Branching on symmetry in a 2-RDM bound: 9 electrons in 7 orbitals of the radical ClC1=[C]CN1 with its C2–C3 bond stretched to 1.70 Å

The radical C₃H₃ClN (SMILES ClC1=[C]CN1, with its heavy atoms numbered from the left), with its C2–C3 bond stretched from 1.34 to 1.70 Å. Bond lengths in Å: C2–N 1.33. We keep 9 electrons in 7 atom-centred combinations of ROHF/6-31G* orbitals of the doublet, and freeze the other 36. They are 1 = p(C2), 2 = p(N), 3 = sp(C2→C3), 4 = sp(C3→C2), 5 = p(Cl), 6 = sp(C3), 7 = p(C3).

H = Σ h_pq E_pq + ½ Σ (pq|rs)(E_pq E_rs − δ_qr E_ps), where E_pq = a_p†a_q + b_p†b_q, and a and b annihilate up and down electrons. Our bounds are for this finite model, defined by these rounded integrals, with h_pq = h_qp, (pq|rs) = (qp|rs) = (rs|pq) and all others zero. Repulsion integrals under 2 were replaced by their mean field. All energies are in millihartree.
h11 = −3059, h22 = −2689, h33 = −3366, h44 = −3119, h55 = −2394, h66 = −2934, h77 = −2819, h12 = −122, h15 = −78, h17 = −43, h25 = 7, h27 = −19, h34 = −319, h36 = −9, h46 = −223, h57 = −4
(11|11) = 618, (11|22) = 341, (11|33) = 596, (11|44) = 331, (11|55) = 281, (11|66) = 250, (11|77) = 284, (22|22) = 693, (22|33) = 318, (22|44) = 242, (22|55) = 189, (22|66) = 197, (22|77) = 229, (33|33) = 776, (33|44) = 430, (33|55) = 263, (33|66) = 306, (33|77) = 340, (44|44) = 709, (44|55) = 180, (44|66) = 550, (44|77) = 553, (55|55) = 538, (55|66) = 153, (55|77) = 161, (66|66) = 637, (66|77) = 522, (77|77) = 558
(12|12) = 5, (13|13) = 77, (14|14) = 3, (15|15) = 3, (17|17) = 4, (23|23) = 2, (34|34) = 13, (36|36) = 6, (37|37) = 2, (46|46) = 71, (47|47) = 43, (67|67) = 83
(11|12) = −5, (11|15) = −3, (11|17) = −14, (11|27) = 3, (11|34) = 6, (11|36) = −28, (11|46) = 32, (22|12) = −5, (22|15) = −4, (22|17) = −4, (22|25) = 4, (22|27) = 7, (22|34) = 4, (22|36) = −12, (22|46) = 9, (33|12) = −12, (33|15) = −9, (33|17) = −6, (33|27) = 4, (33|34) = 19, (33|36) = −34, (33|46) = 49, (33|57) = 2, (44|12) = −2, (44|15) = −5, (44|17) = −5, (44|27) = 7, (44|34) = 2, (44|36) = 5, (44|46) = 52, (44|57) = 4, (55|12) = −3, (55|15) = 2, (55|17) = −3, (55|25) = 2, (55|36) = −9, (55|46) = 15, (55|57) = 3, (66|12) = −2, (66|15) = −3, (66|17) = −12, (66|27) = 5, (66|34) = −21, (66|36) = 18, (66|46) = −11, (66|57) = 5, (77|15) = −4, (77|17) = −7, (77|27) = 6, (77|34) = −7, (77|36) = 9, (77|46) = 17, (77|57) = 4
(13|14) = 5, (13|16) = −6, (13|23) = −6, (13|35) = −5, (13|37) = 5, (13|47) = 14, (13|67) = 11, (14|37) = 2, (14|47) = 4, (14|67) = 5, (16|67) = −6, (17|34) = 5, (17|46) = 4, (34|36) = −2, (34|46) = 13, (36|46) = −13, (37|47) = 2, (37|67) = 5, (47|67) = 26

We want a narrow window on the energy E of the lowest doublet. Does symmetry help more than further positivity conditions? The variational 2-RDM (two-electron reduced density matrix) lower bound, or bootstrap, is a semidefinite program. Its unknowns are the one- and two-body moments (expectation values), and it minimizes ⟨H⟩ under conditions that the true state meets. The moments that it finds, the minimizer, need not be those of any state. They can be taken real, and averaged over spin rotations and the changes of orbitals' signs that leave H unchanged. For an open shell, averaging over rotations makes the program smaller but the bound weaker. We start with the sum rules ⟨N⟩ = 9, ⟨E_pq N⟩ = 9⟨E_pq⟩ and ⟨S²⟩ = ¾, and with ⟨O†O⟩ ≥ 0 for every O that removes two electrons (the P condition), adds two (Q) or moves one (G). Our plan from the start is to branch on a symmetry. In the first step we compare that with some cheap conditions, and then we set a target for the gap. At each later step we try further conditions, going on to larger ones, up to a limit, if none gains much. We shortlist them by their results, and from that list keep the cheapest that meets the target, or else the cheapest that gains at least two thirds as much as the best.

For orbital 1, say, α1 = a1†a1, β1 = b1†b1, α1′ = 1 − α1, n1 = E11, m1 = 2 − n1, q1 = n1 − 1, S1 is its spin, and z1 and s1 project on zero and single occupation. A configuration lists the number of electrons in each orbital. The upper bound comes from a trial state, here the lowest doublet eigenvector, at −15621.905. Its main configurations, with their weights rounded down, are 1111221 14.9%, 0220221 13.8%, 0211221 13.7%, 1211220 12.9%, 1120221 11.5%, 2111220 5.5%. Numbers are computed in floating point unless they are called proved. Proved bounds are rounded outwards. Unproved energies and gains can be off by 1 in their last digit, as we round them so that they add up. Working uses the printed numbers, an expectation value given without working uses the unrounded moments, and a 0 may be a small number rounded.

Step 1. P, Q and G give −15638.409, which leaves a gap of 16.504. We show a few of the moments, rounded, in units of 10⁻³. We mostly pick ones that differ a lot from the trial state's, or that a test below depends on.
moment | meaning | trial state | minimizer
q4m6 | excess electrons in sp(C3→C2) times holes in sp(C3) | 6 | 15
S1·S7 | spin correlation of p(C2) and p(C3) | −57 | −82
S3·S4 | spin correlation of sp(C2→C3) and sp(C3→C2) | −397 | −414
S3·S7 | spin correlation of sp(C2→C3) and p(C3) | −11 | −33
S4·S7 | spin correlation of sp(C3→C2) and p(C3) | 11 | 34
E46 | an electron from sp(C3) to sp(C3→C2) | −7 | −3
E46² | a pair from sp(C3) to sp(C3→C2) | −60 | −102
Against the trial state, the minimizer changes the terms of H that move no electrons by −15.80. Among the others, it saves most on moving an electron from sp(C3) to sp(C3→C2) (−3.47), then a pair from sp(C3) to sp(C3→C2) (−2.96), then an electron from p(C2) to p(C3) (−2.28).

To find the numbered tests, we scan thousands of simple inequalities at the minimizer, and pick a few that it breaks, favouring short ones with a large estimated gain. For contrast, we sometimes add one that it meets.

(1) An odd number of electrons in sp(C2→C3), sp(C3→C2) and sp(C3) leaves a net spin. With Y = q3 + q4 − m6 + 1 and T = S3 + S4 + S6, Y + 2Tz is odd, so its square is at least 1, and averaging over rotations gives 3Y² + 4T² ≥ 3.
⟨Y²⟩ = ⟨3 + 2 q3 + 2 q4 − m6 − s3 − s4 + 2 z6 + 2 q3q4 − 2 q3m6 − 2 q4m6⟩ = 3000 + 2(263) + 2(−261) − 47 − 556 − 553 + 2(18) + 2(−440) − 2(8) − 2(15) = 958
⟨T²⟩ = ⟨¾ s3 + ¾ s4 + ¾ s6 + 2 S3·S4 + 2 S3·S6 + 2 S4·S6⟩ = ¾(556) + ¾(553) + ¾(11) + 2(−414) + 2(−3) + 2(2) = 10
⟨3Y² + 4T² − 3⟩ = 3(958) + 4(10) − 3000 = −86, which is impossible. The trial state gives 24.2.

Erdahl's T1 condition is ⟨O†O + OO†⟩ ≥ 0 for any sum O of products of three annihilators. The three-body terms cancel. T2 is like T1, but for products of a creator followed by two annihilators. Braces limit O to some orbitals. Three sets in braces give the orbitals for each of O's three factors. Doublet or quartet limits O to that spin. We can ask that a few orbitals have a positive reduced density matrix, with only the electron numbers and spins that the other orbitals can complete. Its higher moments are new unknowns, shared with any other condition on those orbitals.
A condition's cost is its number of Lagrange multipliers: one for an equation or inequality, and r(r + 1)/2 for each spin block with r rows, which makes 3724 for P, Q and G. Its least eigenvalue is that of its matrix at the current minimizer, in the moments' units, with a row for each distinct product of operators. Its gain is the rise in the bound when we add it and solve again. A density matrix has a row for each allowed state. Higher moments are chosen to make the least eigenvalue as large as possible, even where kept conditions share them.
To search for good orbitals for a type of condition, we estimate the gains of many choices, solve with up to three of the most promising, and list the best. Other candidates may just take the orbitals of a numbered test. In all we solve with 11 conditions, and list 6.
condition | cost | least eigenvalue | gain
(1) for every choice of orbitals | 35 | – | 0.349
density matrix of {3,4,6} | 104 | −0.72 | 3.255
density matrices of {1,3,4} and {3,4,6} | 208 | −0.72 | 4.853
T1 on {3,4,6,7} | 220 | −11 | 3.722
quartet T2 on {1,2,3,4,6,7}†{2,4,6}{3,4,6} | 666 | −5.4 | 1.504
T2 on {3,4,7}†{3,7}{3,4,6} | 681 | −11 | 1.604

Now consider symmetry. Every term of H changes the number of electrons in {3,4,6} by an even amount, so an eigenstate can be taken to have a definite parity there, which is that of the number of singly occupied orbitals.
{3,4,6} is even in the trial state, which requires four inequalities. The minimizer does worst on −s3 + s4 + s6 ≥ 0, with ⟨−s3 + s4 + s6⟩ = −556 + 553 + 11 = 8, which passes this test.

We can add the density matrix of such a set with both parities, or branch: solve once with only its even states and once with only its odd ones, and take the lower of the two bounds.
orbitals | both parities | even | odd | gain
{3,4,6} | −15635.154 | −15635.062 | −15547.539 | 3.347
As planned, we branch on {3,4,6}, which gains less than the best of the conditions above, even though we put a low cap on their cost. The density matrix with both parities already gives 3.255 of that gain. Adding all of T1 instead would gain 10.604 at a cost of 6958. The odd branch is already above the trial state, so only the even one needs more work, and its gap is 13.157. We set a target of 2. From now on, a density matrix keeps only the states that can occur in that branch.

Step 2.
moment | meaning | trial state | minimizer
S1·S3 | spin correlation of p(C2) and sp(C2→C3) | 16 | 31
S3·S4 | spin correlation of sp(C2→C3) and sp(C3→C2) | −397 | −407
S3·S7 | spin correlation of sp(C2→C3) and p(C3) | −11 | −28
S4·S7 | spin correlation of sp(C3→C2) and p(C3) | 11 | 31
E76² | a pair from sp(C3) to p(C3) | −86 | −118

The negative eigenvalues of the whole T1 matrix, over spin orbitals, add up to −264 in those units, with most weight on products of the orbitals 467 (6%), 677 (6%), 347 (5%) and 346 (5%). Those of T2 add up to −1371, led by 3†34 (2%), 4†34 (2%), 2†34 (2%) and 7†34 (2%).

(2) This tests the spins and occupations of p(C2), sp(C2→C3) and sp(C3→C2) with the T2 operators u = b3†a3a4, v = b6†a4a6 and w = b1†a1a4, writing (u,v) for ⟨u†v + vu†⟩.
(u,u) = ⟨α3β3′α4 + α3′β3α4′⟩ = ⟨½ s3 + ⅔ S3·S4⟩ = ½(544) + ⅔(−407) ≈ 0.7
(v,v) = ⟨α4α6β6′ + α4′α6′β6⟩ = ⟨½ m6 − z6 + ⅔ S4·S6⟩ = ½(34) − 16 + ⅔(−1) ≈ 0.3
(w,w) = ⟨α1β1′α4 + α1′β1α4′⟩ = ⟨½ s1 + ⅔ S1·S4⟩ = ½(568) + ⅔(−31) ≈ 263
(u,v) = ⟨a3†b6†b3a6⟩ = ⟨−⅔ S3·S6⟩ = −⅔(−1) ≈ 0.7
(u,w) = ⟨−a1†b3†b1a3⟩ = ⟨⅔ S1·S3⟩ = ⅔(31) ≈ 20.7
(v,w) = ⟨a1†b6†b1a6⟩ = ⟨−⅔ S1·S6⟩ = −⅔(1) ≈ −0.7
For O = 15u − 6v − w, (O,O) = 225(0.7) + 36(0.3) + 263 − 180(0.7) − 30(20.7) + 12(−0.7) ≈ −324, which is impossible. The trial state gives 316.

(3) This tests the amplitude for moving an electron from sp(C3) to sp(C2→C3) with the T2 operators u = E74a3, v = E73a4 and w = E76a4.
(u,u) = ⟨½ + ½ q3q4 − ½ q3q7 − ½ q4q7 − 2 S4·S7⟩ = 500 + ½(−445) − ½(−11) − ½(13) − 2(31) = 214.5
(v,v) = ⟨½ + ½ q3q4 − ½ q3q7 − ½ q4q7 − 2 S3·S7⟩ = 500 + ½(−445) − ½(−11) − ½(13) − 2(−28) = 332.5
(w,w) = ⟨½ + ½ q4 − ½ q7 − ½ q4m6 − ½ q4q7 + ½ m6q7 − 2 S6·S7⟩ = 500 + ½(−255) − ½(−310) − ½(13) − ½(13) + ½(22) − 2(1) = 523.5
(u,v) = ⟨−¼ − ¼ q3q4 + ¼ q3q7 + ¼ q4q7 − S3·S4 + S3·S7 + S4·S7⟩ = −250 − ¼(−445) + ¼(−11) + ¼(13) − (−407) + (−28) + 31 ≈ 272
(u,w) = ⟨½ E46E34 − ½ E76E37⟩ = ½(−32) − ½(42) = −37
(v,w) = ⟨½ E36 + ½ E36q4 + E76E37⟩ = ½(17) + ½(1) + 42 = 51
For O = 6u − 5v + w, (O,O) = 36(214.5) + 25(332.5) + 523.5 − 60(272) + 12(−37) − 10(51) = −716, which is impossible. The trial state gives 750.

T2′ extends T2 by letting each of its two squares add its own single annihilators, on any of the same orbitals, to O. A triangle inequality says that the probabilities of an occupation pattern on three spin orbitals and of its opposite have a nonnegative sum.
We solve with 19 conditions, and list 10.
condition | cost | least eigenvalue | gain
(3) with any coefficients | 6 | −12 | 0.267
(2) with any coefficients | 6 | −1.2 | 0.248
T2 on {7}†{4}{3,6} | 13 | −4.0 | 0.267
quartet T2 on {1,2,3}†{1,3,4}{2,3,4} | 171 | −2.4 | 0.428
T1 on {3,4,6,7} | 220 | −9.8 | 1.818
T2 on {3,4}†{1,7}{3,4,6} | 378 | −10 | 2.068
T1 on {4,7}{1,3,4,6}{1,3,6,7} | 573 | −11 | 2.855
T2′ on {1,3,4} | 606 | −2.8 | 0.457
doublet T2 on {3,4,6}†{1,7}{3,4,6} | 666 | −12 | 2.722
all triangle inequalities | 728 | −2.7 | 0.066
We keep T2 on {3,4}†{1,7}{3,4,6}, and the gap falls to 11.089.

Step 3. The unit is now 10⁻⁴.
moment | meaning | trial state | minimizer
z6 | sp(C3) empty | 83 | 137
S1·S4 | spin correlation of p(C2) and sp(C3→C2) | −175 | −328
S3·S7 | spin correlation of sp(C2→C3) and p(C3) | −113 | −245
E71 | an electron from p(C2) to p(C3) | 4415 | 4529
E76E61 | electrons from sp(C3) to p(C3) and from p(C2) to sp(C3) | 7 | −75

The negative eigenvalues of T1 add up to −2074, led by 677 (6%), 124 (5%), 177 (5%) and 377 (4%). Those of T2 add up to −10507, led by 7†34 (2%), 2†34 (2%), 3†12 (2%) and 7†14 (2%).

(4) This tests the amplitude for moving an electron from p(C2) to p(C3) with the T2′ operators u = a6E61, v = a6E67, w = m6a1 and x = m6a7.
(u,u) = ⟨m6 − z6 − 2 S1·S6⟩ = 323 − 137 − 2(20) = 146
(v,v) = ⟨m6 − z6 − 2 S6·S7⟩ = 323 − 137 − 2(4) = 178
(w,w) = ⟨m6 + 2 z6⟩ = 323 + 2(137) = 597
(x,x) = ⟨m6 + 2 z6⟩ = 323 + 2(137) = 597
(u,v) = ⟨−½ E71m6 + E76E61⟩ = −½(−60) + (−75) = −45
(u,w) = ⟨½ m6 + z6⟩ = ½(323) + 137 = 298.5
(u,x) = 0
(v,w) = 0
(v,x) = ⟨½ m6 + z6⟩ = ½(323) + 137 = 298.5
(w,x) = 0
For O = 6u + 4v − 3w − 2x, (O,O) = 36(146) + 16(178) + 9(597) + 4(597) + 48(−45) − 36(298.5) − 24(0) − 24(0) − 16(298.5) + 12(0) = −1817, which is impossible. The trial state gives 1450.

We solve with 28 conditions, and list 12. From a long list like this one we also drop some at random, but never the best of all.
condition | cost | least eigenvalue | gain
T2′ on {6}†{6}{1,7} | 58 | −24 | 0.042
density matrix of {1,6,7} | 101 | −3.5 | 0.304
doublet T2 on {6}†{1,2,7}{3,4,6} | 171 | −48 | 0.194
T1 on {3,4,6,7} | 220 | −49 | 0.449
quartet T2 on {2,3,4}†{1,3,4,7}{2,3,4,7} | 465 | −30 | 0.248
T2′ on {1,2,7} | 606 | −49 | 0.143
T1 on {1,3,4,6,7} | 875 | −98 | 2.035
quartet T2 on {1,2,3,4,5,7}†{1,3,4,7}{2,3,4,7} | 1830 | −44 | 0.901
T2 on {1,2,7}†{1,2,7}{3,4,6} | 1863 | −66 | 0.657
T1 on {1,3,6,7}{2,4,6,7}{1,2,3,4,7} | 2421 | −110 | 2.999
T1 on {1,2,3,4,6,7} | 2695 | −111 | 3.216
T2′ on {1,2,3,4,6}†{4,7}{2,3,6,7} | 4458 | −83 | 1.707
We keep T1 on {1,3,6,7}{2,4,6,7}{1,2,3,4,7}, and the gap falls to 8.090.

Step 4.
moment | meaning | trial state | minimizer
S1·S3 | spin correlation of p(C2) and sp(C2→C3) | 161 | 274
S1·S4 | spin correlation of p(C2) and sp(C3→C2) | −175 | −289
S1·S7 | spin correlation of p(C2) and p(C3) | −569 | −705
E46 | an electron from sp(C3) to sp(C3→C2) | −67 | −39
E71 | an electron from p(C2) to p(C3) | 4415 | 4473
Against the trial state, the minimizer changes the terms of H that move no electrons by −7.00. Among the others, it saves most on moving an electron from sp(C3) to sp(C3→C2) (−1.49), then an electron from p(C2) to p(C3) (−1.19), then a pair from p(C2) to sp(C2→C3) (−1.08).

The negative eigenvalues of T1 add up to −950, led by 367 (8%), 124 (7%), 123 (6%) and 237 (5%). Those of T2 add up to −5600, led by 1†12 (2%), 1†37 (2%), 3†12 (2%) and 7†14 (2%).

(5) X = q1 + q2 − m5, the electrons in p(C2), p(N) and p(Cl) less 4, takes integer values, so X² ≥ X.
⟨X⟩ = ⟨q1 + q2 − m5⟩ = −1449 + 5549 − 884 = 3216
⟨X²⟩ = ⟨2 + m5 − s1 − s2 + 2 z5 + 2 q1q2 − 2 q1m5 − 2 q2m5⟩ = 20000 + 884 − 5695 − 4215 + 2(6) + 2(−2825) − 2(353) − 2(695) = 3240
⟨½X(X − 1)⟩ = ½(3240) − ½(3216) = 12, so it holds. The trial state gives 56.

We solve with 12 conditions, and list 8.
condition | cost | least eigenvalue | gain
T2′ on {1,2,7} | 606 | −30 | 0.091
doublet T2 on {1,2,5,7}†{3,4}{1,2,7} | 1176 | −42 | 0.407
T1 on {1,2,3,4,6,7} | 2695 | −11 | 0.217
T2 on {1,2,3,4}†{1,2,3}{1,3,4,7} | 3906 | −42 | 0.564
all of T1 | 6958 | −85 | 2.935
quartet T2 on {1,2,3,4,6,7}†{1,3,4,5,6,7}{2,3,4,5,6,7} | 8001 | −42 | 1.640
T2′ on {1,3,4,6,7} | 10455 | −80 | 2.316
doublet T2 on {1,2,3,4,6}†{1,2,3,6}{1,2,3,4,7} | 12090 | −52 | 1.403
The last addition has cut the gain of T1 on {1,2,3,4,6,7} from 3.216 to 0.217. We keep all of T1, and the gap falls to 5.155.

Step 5.
moment | meaning | trial state | minimizer
S1·S6 | spin correlation of p(C2) and sp(C3) | 0 | 18
S1·S7 | spin correlation of p(C2) and p(C3) | −569 | −669
S2·S6 | spin correlation of p(N) and sp(C3) | 1 | 20
S3·S7 | spin correlation of sp(C2→C3) and p(C3) | −113 | −176
E46 | an electron from sp(C3) to sp(C3→C2) | −67 | −57

The negative eigenvalues of T2 add up to −1973, led by 2†12 (3%), 2†27 (3%), 6†16 (3%) and 2†24 (3%).

(6) While sp(C3) holds one electron, the other orbitals have spin 0 or 1, to make ½ in all. Then S6·S = ½(S² + S6² − (S − S6)²) is ¾ or −¼. So S6·S ≤ ¾ s6.
⟨S6·S⟩ = ⟨¾ s6 + S1·S6 + S2·S6 + S3·S6 + S4·S6 + S5·S6 + S6·S7⟩ = ¾(55) + 18 + 20 + (−5) + (−8) + 2 + (−5) ≈ 63
⟨¾ s6 − S6·S⟩ = ¾(55) − 63 = −21.75, which is impossible. The trial state gives 22.2. Mixing in 21.75/43.95 ≈ 49% of the trial state would repair it, so alone it can close at most that much of the gap.

condition | cost | least eigenvalue | gain
(6) alone | 1 | – | 0.057
(6) for every choice of orbitals | 7 | – | 0.057
T2′ on {1,3,4,6,7} | 10455 | −51 | 1.626
quartet T2 | 10878 | −22 | 0.753
T2 on {1,2,3,4,6,7}†{1,2,4,6,7}{1,2,3,4,6,7} | 26250 | −39 | 1.355
T2′ on {1,2,3,4,6,7} | 30201 | −72 | 2.917
We keep T2′ on {1,2,3,4,6,7}, and the gap falls to 2.238.

Step 6.
moment | meaning | trial state | minimizer
m6 | holes in sp(C3) | 202 | 259
S1·S3 | spin correlation of p(C2) and sp(C2→C3) | 161 | 188
S1·S7 | spin correlation of p(C2) and p(C3) | −569 | −651
E71 | an electron from p(C2) to p(C3) | 4415 | 4479
E76² | a pair from sp(C3) to p(C3) | −855 | −935

The negative eigenvalues of T2 add up to −386, led by 1†13 (4%), 1†37 (3%), 7†14 (3%) and 5†45 (3%).

condition | cost | least eigenvalue | gain
all triangle inequalities | 728 | 21 | 0.000
density matrices of {1,2,3,5} and {1,2,5,7} | 1143 | −3.4 | 0.717
doublet T2 on {1,2,3,4,5}†{1,2,5}{1,3,4,5,7} | 8515 | −2.9 | 0.021
We keep the density matrices of {1,2,3,5} and {1,2,5,7}, and the gap falls to 1.521.

That meets the target. Without branching, the same additions and the density matrix of {3,4,6} with both parities would leave 2.222. For comparison, the even branch would leave 5.176 with all of T1 at a cost of 6958, or 1.049 with all of T2′ at a cost of 74781.

For the member of the multiplet with Sz = S, which S₊ annihilates, instead of the average over rotations, P, Q and G alone would cost 10675 and leave an energy gap of 7.670.

For the conditions that we kept, the Lagrange multipliers write H as a constant plus terms with nonnegative expectation values (a sum-of-squares certificate, too long to print). Rounding them and the trial state, checking in exact arithmetic and rounding the result outwards proves that the odd branch is at least −15547.540, and that −15623.427 ≤ E ≤ −15621.905.
Evaluating the certificate in the trial state shows where the remaining gap is, rounded so as to add up: 0.023 in Q, 0.408 in G, 0.002 in the density matrix of {3,4,6}, 0.384 in all of T1, 0.569 in T2′ on {1,2,3,4,6,7} and 0.135 in the density matrices of {1,2,3,5} and {1,2,5,7}. The other conditions have under 0.001 each.